Freezing one spin at a time: a lower bound for a seven-site cluster with 14 bonds in the Hubbard model

The seven sites have one orbital each, and the 14 bonds are 1–2–…–7, 1–3, 1–4, 1–5, 1–6, 1–7, 3–6, 3–7 and 5–7. The Hamiltonian is H = −Σ tᵢⱼhᵢⱼ + U Σ nᵢ↑nᵢ↓, where hᵢⱼ = Σσ (c†ᵢσ cⱼσ + h.c.) hops along a bond. The hopping tᵢⱼ is 1.5 on 6–7, and 1 on the other bonds, with U = 3.

We bound E₀, the lowest energy of this finite lattice model with six electrons, from below using only 7×7 matrices.

Bounds are rounded outwards (lower ones down, upper ones up), unless marked “about”. Gaps and percentages come from the printed numbers.

The one-electron levels are −4.428, −0.893, −0.445, 0.506, 1.478, 1.500 and 2.282, so six free electrons close a shell below a gap of 0.951. Minimizing the one-body part and the interaction separately gives about −11.53. From above, the best determinant found, which breaks spin symmetry with |n↑ − n↓| up to 0.59, gives −7.700 and a Lanczos vector of spin 0 over 1225 determinants gives E₀ ≤ −8.433, a correlation energy of 0.733.

Every multiplet has a state with three electrons of each spin. Write H = H↑ + H↓, where H↑ has the up spins' one-body terms and half of the interaction. The down electrons don't move in H↑ (a Falicov–Kimball model), so its minimum is found by freezing them on three sites, raising those by 1.5, and filling the lowest three levels. H↓ has the same minimum. There are 35 patterns, in 25 symmetry classes, and all were bounded in interval arithmetic in <0.01 s. These are the lowest eight and the highest two. A bond is cut if just one of its ends holds a frozen electron.

frozen on | equivalent patterns | bonds cut | moving electrons there | energy ≥
{1, 3, 5} | 1 | 11 | 0.57 | −4.6167
{1, 3, 6} | 2 | 9 | 0.64 | −4.5500
{3, 5, 6} | 2 | 9 | 0.58 | −4.5255
{1, 5, 6} | 2 | 8 | 0.62 | −4.5154
{1, 2, 6} | 2 | 8 | 0.57 | −4.5001
{1, 6, 7} | 1 | 8 | 0.81 | −4.3545
{3, 6, 7} | 1 | 7 | 0.80 | −4.3067
{1, 2, 5} | 1 | 8 | 0.76 | −4.2789
{1, 4, 5} | 1 | 7 | 1.07 | −3.9589
{2, 4, 5} | 1 | 7 | 0.84 | −3.8644

With {1, 3, 5} frozen, the filled levels are −3.738, −0.678 and −0.201, and the next is 1.500. No pattern cuts more than its 11 bonds. Before rounding, the filled levels add up to the table's first energy, so E₀ ≥ 2×(−4.6167) = −9.2334. That closes 74% of the distance from −11.53 to the upper bound and leaves 109% of the correlation energy.

Nothing yet makes the frozen and the moving electrons share one density, as the two spins do at Sᶻ = 0 in any multiplet. Adding Σ wᵢ(nᵢ↑ − nᵢ↓) to H↑ and subtracting it from H↓ leaves H unchanged, and keeps the halves mirror images. A moving electron now pays wᵢ and a frozen one −wᵢ. The table gives mean densities per spin and site for the pattern above, each rounded on its own, and tuned values of w, with w₁ = 0.

equivalent sites | frozen | moving | trial state | w
1 | 1 | 0.20 | 0.33 | 0
2 | 0 | 0.81 | 0.47 | 0.1
3 | 1 | 0.19 | 0.40 | 0
4 | 0 | 0.80 | 0.50 | 0.27
5 | 1 | 0.18 | 0.45 | 0.12
6, 7 | 0 | 0.41 | 0.43 | 0.08

lowest patterns now | bonds cut | filled levels' sum ≥ | Σw over the pattern | energy ≥
{3, 5, 6} | 9 | −4.1575 | 0.2 | −4.3575
{1, 3, 5} | 11 | −4.2356 | 0.12 | −4.3556
{2, 4, 6} | 9 | −3.9029 | 0.45 | −4.3529
{1, 4, 6} | 9 | −3.9978 | 0.35 | −4.3478
{1, 2, 6} | 8 | −4.1660 | 0.18 | −4.3460
{1, 5, 6} | 8 | −4.1458 | 0.2 | −4.3458

So E₀ ≥ 2×(−4.3575) = −8.7150, and the gap shrinks by 65%, to 38% of the correlation energy. For other U and electron numbers N the same steps give:

U | N | a lowest pattern at w = 0 | bonds cut | E₀ ≥ | with tuned w | E₀ ≤ (determinant)
−4 | 6 | {2, 4, 6} | 9 | −19.496 | −18.999 | −18.195
0.5 | 6 | {1, 3, 6} | 9 | −11.044 | −10.894 | −10.852
2 | 6 | {1, 3, 5} | 11 | −9.851 | −9.418 | −8.853
4 | 6 | {1, 3, 5} | 11 | −8.707 | −8.154 | −6.746
8 | 6 | {1, 3, 5} | 11 | −7.168 | −6.731 | −4.677
16 | 6 | {1, 2, 6} | 8 | −5.926 | −5.428 | −3.453
3 | 2 | {2} | 2 | −8.767 | −8.463 | −8.359
3 | 4 | {4, 5} | 5 | −9.841 | −9.595 | −9.095
3 | 8 | {1, 3, 6, 7} | 7 | −5.830 | −4.640 | −3.485
3 | 10 | {3, 4, 5, 6, 7} | 6 | 1.653 | 1.927 | 2.454
3 | 12 | {2, 3, 4, 5, 6, 7} | 6 | 10.503 | 10.746 | 10.948